Sums of squares for a spin-½ chain with XX and Z terms

Each site n ∈ ℤ has a spin ½, with Pauli matrices Xₙ, Yₙ, Zₙ, and

H = Σₙ [XₙXₙ₊₁ + Zₙ].

Bound the ground-state energy per site, e, by writing H as a constant plus squares.

Bounds are rounded outwards (lower ones down, upper ones up), but values after ≈ are rounded to the nearest. Gaps come from the printed numbers.

Term by term, e ≥ −2. Anticommuting terms do better: (X₁X₂ + Z₁)² = 2, so e ≥ −√2 ≥ −1.415.

A square A†A has a nonnegative mean, and a Pauli string's lies in [−1, 1]. Write ≃ for equality once summed over translates.
A = 2 + 2Z₂ + iX₁Y₂ + X₂X₃ has A†A = 10 + 8Z₂ + 4X₁X₂ + 4X₂X₃ − 2X₁Z₂X₃ ≃ 10 + 8Z₁ + 8X₁X₂ − 2X₁Z₂X₃.
B = 2 − iX₁Y₂ + 3X₂X₃ − 2iX₂Y₃ has B†B = 18 + 12Z₃ + 12X₂X₃ + 6X₁Z₂X₃ ≃ 18 + 12Z₁ + 12X₁X₂ + 6X₁Z₂X₃.
The summand of H is then ≃ (1/12) A†A + (1/36) B†B − 4/3, so e ≥ −4/3 ≈ −1.3333.

A better choice:
C = 12 + 6Z₃ + 2iX₁Y₂ + 12X₂X₃ + iX₂Y₃ − 8iY₂X₃ + 2iY₁X₃ has C†C = 397 + 192Z₂ + 120Z₃ − 32Y₁Y₂ + 300X₂X₃ + 96Y₂Y₃ − 16Z₂Z₃ − 32X₁X₃ − 24Y₁Y₃ − 48X₁Z₂X₃ ≃ 397 + 312Z₁ + 300X₁X₂ + 64Y₁Y₂ − 16Z₁Z₂ − 32X₁X₃ − 24Y₁Y₃ − 48X₁Z₂X₃.
D = 12 + 8Z₃ + 3Z₄ − iX₁Y₂ + 2iX₂Y₃ + 2iY₂X₃ + 7X₃X₄ − iY₁X₃ has D†D = 276 + 192Z₃ + 72Z₄ − 4Y₁Y₂ + 32X₂X₃ − 32Y₂Y₃ + 8Z₂Z₃ + 168X₃X₄ + 48Z₃Z₄ − 4X₁X₃ + 16Y₁Y₃ − 28X₂Z₃X₄ ≃ 276 + 264Z₁ + 200X₁X₂ − 36Y₁Y₂ + 56Z₁Z₂ − 4X₁X₃ + 16Y₁Y₃ − 28X₁Z₂X₃.
E = 12 + 8Z₄ − 3iX₁Y₂ − 5iX₂Y₃ + 5iY₂X₃ + 7X₃X₄ + 4X₄X₅ − iY₁X₃ has E†E = 333 + 192Z₄ − 10Y₁Y₂ − 50Z₂Z₃ + 168X₃X₄ + 96X₄X₅ − 30X₁X₃ + 56X₃X₅ + 70X₂Z₃X₄ ≃ 333 + 192Z₁ + 264X₁X₂ − 10Y₁Y₂ − 50Z₁Z₂ + 26X₁X₃ + 70X₁Z₂X₃.
The summand of H is then ≃ 0.00107 C†C + 0.00153 D†D + 0.00137 E†E − 1.30328 − 0.0008 Z₁ + 0.01132 X₁X₂ + 0.0003 Y₁Y₂ − 0.00006 Z₁Z₂ + 0.00474 X₁X₃ + 0.0012 Y₁Y₃ − 0.0017 X₁Z₂X₃, so e ≥ −1.3234, after subtracting the sizes of the leftover strings.

Matrix-product states of bond dimension χ give e ≤ −1.2725 (χ = 2), −1.2731 (χ = 4) and −1.2732 (χ = 8 to 32). From its unrounded means, the best has ⟨C†C⟩ = 6.1, ⟨D†D⟩ = 6.44 and ⟨E†E⟩ = 12.8. With their weights these contribute 0.0065 + 0.0099 + 0.0175 = 0.0339 to its excess of about 0.0502 over −1.3234, and the leftover strings the rest. The best product state found has −1.2500, which puts the correlation energy at about 0.0232. Gaps to −1.2732 below are fractions of that.

A semidefinite program finds the best squares built from all strings, of limited length, in a window of sites, with leftover terms of H bounded by their size:

most factors | most sites spanned | window | strings | e ≥ | gap | time
1 | 1 | 4 | 13 | −1.332 | 253% | 0.01 s
1 | 1 | 12 | 37 | −1.311 | 163% | 0.02 s
2 | 2 | 4 | 40 | −1.307 | 146% | 0.01 s
2 | 2 | 10 | 112 | −1.285 | 51% | 0.09 s
2 | 3 | 6 | 100 | −1.288 | 64% | 0.07 s
3 | 3 | 4 | 112 | −1.307 | 146% | 0.05 s
3 | 3 | 6 | 208 | −1.288 | 64% | 0.4 s
2 | 3 | 10 | 184 | −1.2800 | 29% | 0.4 s
3 | 3 | 8 | 304 | −1.2815 | 36% | 3 s
3 | 4 | 6 | 397 | −1.288 | 64% | 2 s

So −1.2800 ≤ e ≤ −1.2732. The lower bound comes from the row (2, 3, 10), by a separate certificate that is not printed. The row (2, 3, 10) falls from −1.2800 to −1.2820 when the squares may not use XₙXₙ₊₁ anywhere, −1.2819 without XₙXₙ₊₂, −1.2812 without YₙYₙ₊₁, −1.2812 without Zₙ, −1.2812 without XₙYₙ₊₁, −1.2812 without YₙXₙ₊₁, −1.2806 without ZₙZₙ₊₁ and −1.2803 without the identity. Other strings, which it uses no more than these, were not tested.

uncertified mean | best row's optimum | trial state
XₙXₙ₊₁ | −0.645 | −0.637
Zₙ | −0.635 | −0.636
YₙYₙ₊₁ | 0.221 | 0.212
ZₙZₙ₊₁ | 0.546 | 0.540
XₙXₙ₊₂ | 0.561 | 0.541
YₙYₙ₊₂ | −0.045 | −0.036
XₙZₙ₊₁Xₙ₊₂ | −0.230 | −0.212